A sum of squares for a compass model on two tetrahedra that share an edge

Each site has a spin ½ with Pauli matrices X, Y, Z, and a string is a product of these. Enclose the lowest eigenvalue E₀ of
  (a) H = X₁X₂ + 2Y₁Y₃ + 2Z₁Z₄ + 2Z₂Z₃ + 2Y₂Y₄ + 2X₃X₄ + 2Y₃Y₅ + 2Z₃Z₆ + 2Z₄Z₅ + 2Y₄Y₆ + X₅X₆
  (b) H = X₁X₂ + X₁X₃ + Z₁Z₄ + Y₂Y₃ + Z₂Z₄ + 3X₃X₄ + Z₃Z₅ + Z₃Z₆ + Y₄Y₅ + X₄X₆ + X₅X₆

Bounds are rounded outwards (lower ones down, upper ones up). Unless stated otherwise, percentages come from the rounded numbers as printed.

(a) Giving each term its own lowest eigenvalue, E₀ ≥ −20. The aim is to write the energy as a constant plus squares A†A, whose means cannot be negative. H is unchanged by the site permutations (1 5)(2 6) and (1 2)(3 4)(5 6). Average the ground state over the group that these generate, and write ≃ between operators that then have equal means. Then H ≃ 2X₁X₂ + 8Y₁Y₃ + 8Z₁Z₄ + 2X₃X₄. In A†A, two strings with real coefficients leave a cross term only if they commute, and a relative factor i reverses that. Take
  A₁ = 2X₁ + 2X₂ − 2iY₂Z₃ + 2iZ₁Y₃ − iY₃Z₅ + iZ₃Y₆
    A₁†A₁ = 18 + 8X₁X₂ + 8Y₁Y₃ + 8Z₂Z₃ − 4Y₂Y₆ − 4Z₁Z₅ ≃ 18 + 8X₁X₂ + 8Y₁Y₃ + 8Z₁Z₄ − 4Y₁Y₅ − 4Z₁Z₅
  A₂ = 3Y₁ + 9Y₃ + 3Y₅ + 3iZ₂X₃ − 2iZ₃X₄ + 3iX₃Z₆
    A₂†A₂ = 121 + 54Y₁Y₃ + 18Y₁Y₅ + 54Y₃Y₅ + 54Z₂Z₃ + 36X₃X₄ + 54Z₃Z₆ + 18Z₂Z₆ ≃ 121 + 108Y₁Y₃ + 18Y₁Y₅ + 108Z₁Z₄ + 36X₃X₄ + 18Z₁Z₅
Let W = 9A₁†A₁ + 2A₂†A₂, and compare it with the energy term by term:
operator | coefficient in W | in 36H
X₁X₂ | 9·8 = 72 | 72
Y₁Y₃ | 9·8 + 2·108 = 288 | 288
Z₁Z₄ | 9·8 + 2·108 = 288 | 288
X₃X₄ | 2·36 = 72 | 72
Y₁Y₅ | 9·(−4) + 2·18 = 0 | 0
Z₁Z₅ | 9·(−4) + 2·18 = 0 | 0
1 | 9·18 + 2·121 = 404 | 0
So 36H ≃ W − 404. As ⟨W⟩ ≥ 0, E₀ ≥ −101/9 ≥ −11.2223.

For an upper bound, take these blocks side by side (unnormalized, with Z = 1 on ↑):
  −3i|↑↑↑⟩ − 4|↑↑↓⟩ + 6|↑↓↑⟩ − 4i|↑↓↓⟩ − 4|↓↑↑⟩ + 6i|↓↑↓⟩ − 4i|↓↓↑⟩ − 3|↓↓↓⟩ on sites 1, 4 and 5, with ⟨X₁⟩ = ⟨X₄⟩ = ⟨X₅⟩ = 0, ⟨Y₁⟩ = ⟨Y₅⟩ = −72/77, ⟨Y₄⟩ = 68/77, ⟨Z₁Z₄⟩ = ⟨Z₄Z₅⟩ = −27/77
  −3i|↑↑↑⟩ − 4|↑↑↓⟩ + 6|↑↓↑⟩ − 4i|↑↓↓⟩ − 4|↓↑↑⟩ + 6i|↓↑↓⟩ − 4i|↓↓↑⟩ − 3|↓↓↓⟩ on sites 2, 3 and 6, with ⟨X₂⟩ = ⟨X₃⟩ = ⟨X₆⟩ = 0, ⟨Y₂⟩ = ⟨Y₆⟩ = −72/77, ⟨Y₃⟩ = 68/77, ⟨Z₂Z₃⟩ = ⟨Z₃Z₆⟩ = −27/77
A term's mean is the product of its parts' means in the blocks. This gives ⟨H⟩ = 2·(−72/77)·(68/77) + 2·(−27/77) + 2·(−27/77) + 2·(−72/77)·(68/77) + 2·(68/77)·(−72/77) + 2·(−27/77) + 2·(−27/77) + 2·(68/77)·(−72/77) ≤ −9.4113.

Hence −11.2223 ≤ E₀ ≤ −9.4113, a gap of 19% of the trial energy's depth below the spectrum's mean (at 0). Numerically (uncertified) E₀ ≈ −10.6422, so the upper bound has 68% of the slack. Of the unrounded lower bound's slack in the ground state, in shares rounded to add up, the squares in turn hold 52%, 48%.

(b) Term by term, E₀ ≥ −13. H is unchanged by the site permutation (1 6)(2 5)(3 4). Average the ground state over the group that this generates, and write ≃ between operators that then have equal means. Then H ≃ 2X₁X₂ + 2X₁X₃ + 2Z₁Z₄ + 2Y₂Y₃ + 2Z₂Z₄ + 3X₃X₄. Take
  A₁ = 4 + Z₃Z₅ + Y₄Y₅ + 4X₅X₆
    A₁² = 34 + 8Z₃Z₅ + 8Y₄Y₅ + 32X₅X₆ ≃ 34 + 8Z₂Z₄ + 8Y₂Y₃ + 32X₁X₂
  A₂ = 12Z₃ + 3Z₅ + 4Z₆ − 3iY₂X₃ + 4iX₁Y₃ + 6iY₃X₄
    A₂†A₂ = 230 + 72Z₃Z₅ + 96Z₃Z₆ + 72Y₂Y₃ + 96X₁X₃ + 144X₃X₄ + 24Z₅Z₆ + 48X₁X₄ ≃ 230 + 72Z₂Z₄ + 96Z₁Z₄ + 72Y₂Y₃ + 96X₁X₃ + 144X₃X₄ + 24Z₁Z₂ + 48X₁X₄
  A₃ = 2X₁Z₂ + Z₁X₄ − 2Z₂X₄
    A₃² = 9 − 8X₁X₄ − 4Z₁Z₂
Let W = 3A₁² + A₂†A₂ + 6A₃²:
operator | in W | in 48H
X₁X₂ | 3·32 = 96 | 96
X₁X₃ | 96 | 96
Z₁Z₄ | 96 | 96
Y₂Y₃ | 3·8 + 72 = 96 | 96
Z₂Z₄ | 3·8 + 72 = 96 | 96
X₃X₄ | 144 | 144
Z₁Z₂ | 24 + 6·(−4) = 0 | 0
X₁X₄ | 48 + 6·(−8) = 0 | 0
1 | 3·34 + 230 + 6·9 = 386 | 0
So 48H ≃ W − 386. Thus E₀ ≥ −193/24 ≥ −8.0417.

For an upper bound, start from the uniform mixture with X₁X₂ = X₁X₃ = X₃X₄ = X₄X₆ = X₅X₆ = −1. With c = cos θ and s = sin θ, U = exp(iθG/2) has U†PU = cP + i·sPG if P anticommutes with G. Apply U in turn for
  G = Y₄Z₅X₆, c₁ = 40/41, s₁ = −9/41
  G = X₁Y₂Z₃, c₂ = 40/41, s₂ = −9/41
  G = Y₃X₄Z₅, c₃ = 40/41, s₃ = 9/41
  G = Z₂Y₄X₆, c₄ = 40/41, s₄ = 9/41
Only products of the fixed strings have nonzero means in the starting state, so ⟨X₁X₂⟩ = −c₂c₄ + s₁s₂s₃s₄ = −2683039/2825761, ⟨X₁X₃⟩ = −c₂c₃ = −1600/1681, ⟨Z₁Z₄⟩ = ⟨Z₃Z₆⟩ = 0, ⟨Y₂Y₃⟩ = s₂c₄ + s₁c₂s₃s₄ = −634320/2825761, ⟨Z₂Z₄⟩ = −c₁s₄ = −360/1681, ⟨X₃X₄⟩ = −c₁c₂c₃c₄ = −2560000/2825761, ⟨Z₃Z₅⟩ = −c₁c₂s₃ = −14400/68921, ⟨Y₄Y₅⟩ = s₁ = −9/41, ⟨X₄X₆⟩ = −c₁c₄ = −1600/1681, ⟨X₅X₆⟩ = −c₁c₃ = −1600/1681. This gives ⟨H⟩ = −2683039/2825761 − 1600/1681 − 634320/2825761 − 360/1681 + 3·(−2560000/2825761) − 14400/68921 − 9/41 − 1600/1681 − 1600/1681 ≤ −7.3898.

Hence −8.0417 ≤ E₀ ≤ −7.3898, a gap of 8.8% of the trial energy's depth below the spectrum's mean (at 0). Numerically E₀ ≈ −7.6937, so the lower bound has 53% of the slack. The squares hold 13%, 71%, 16%.